Onsager's bound for 32 line charges in a round harmonic trap

32 classical line charges (or point vortices) move in a plane: 20 of kind A (charge q = 2, stiffness s = 1), 10 of kind B (charge q = 1, stiffness s = 2) and 2 of kind C (charge q = 1, stiffness s = 3). A pair at distance r has the energy −qq′ ln r, and the trap gives each particle qsρ²/2, where ρ is its distance from the centre. Enclose the lowest energy E₀.

Bounds are rounded outwards (lower ones down, upper ones up). Percentage gaps come from the printed bounds, and shares of the gap are rounded so that they add up.

Onsager's idea is to smear each charge over a disc of radius a. By Newton's theorem that can only lower the repulsions, and it adds the self-energy q²(1/8 − ½ ln a). The result is a charged fluid, whose energy is convex in its density, so it can't lie below the fluid's equilibrium.

The fluid. A layer that encloses the charge y balances at ρ² = y/s, and adds (y/2)(1 − ln(y/s)) per unit charge, whose integral is y²(3/8 − ¼ ln(y/s)). Stiffer kinds lie inside, with empty gaps between them.
kind | y | ρ | energy
C | 0 to 2 | 0 to 0.816 | 1.905
B | 2 to 12 | 1 to 2.449 | −12.003
A | 12 to 52 | 3.464 to 7.211 | −1621.584
The total is −1631.682.

Smearing also raises a particle's trap energy by (1/4)qsa². The two costs are least at a² = q/s, when the disc has the fluid's density, and then total q²(3/8 − ½ ln a). The table uses the unrounded a.
kind | a | cost each | cost in all
A | 1.4142 | 0.80685 | 16.137
B | 0.7071 | 0.54829 | 5.483
C | 0.5774 | 0.64965 | 1.299
Subtracting 22.919 gives E₀ ≥ −1654.61.

The best of 300 numerical descents gives −1654.61 ≤ E₀ ≤ −1652.32. Its particles lie at these ρ:
kind | fluid | crystal | 2a | median distance to the nearest particle of any kind
A | 3.46–7.21 | 5 at 4.32, 5 at 5.10–5.17, 10 at 6.28 | 2.83 | 2.33
B | 1.00–2.45 | 1 at 1.18, 9 at 1.73–2.01 | 1.41 | 1.15
C | 0.00–0.82 | 2 at 0.45 | 1.15 | 0.88

Overlapping discs account for 8.3% of the gap (uncertified, from unrounded values): 20 AA pairs within 2.83, the closest at 2.33 (7.0%); 10 BB pairs within 1.41, the closest at 1.13 (1.0%) and 1 CC pair within 1.15, the closest at 0.88 (0.3%). The rest is the smeared crystal's energy above the fluid's. Relative to Σq² = 92, the gap is 2.5%. Other shapes, each at its best size, do no better:
smearing | lower bound | gap
hollow rings | −1659.05 | 7.3%
Gaussian clouds | −1656.38 | 4.4%
discs of one radius, 1.181 | −1658.55 | 6.8%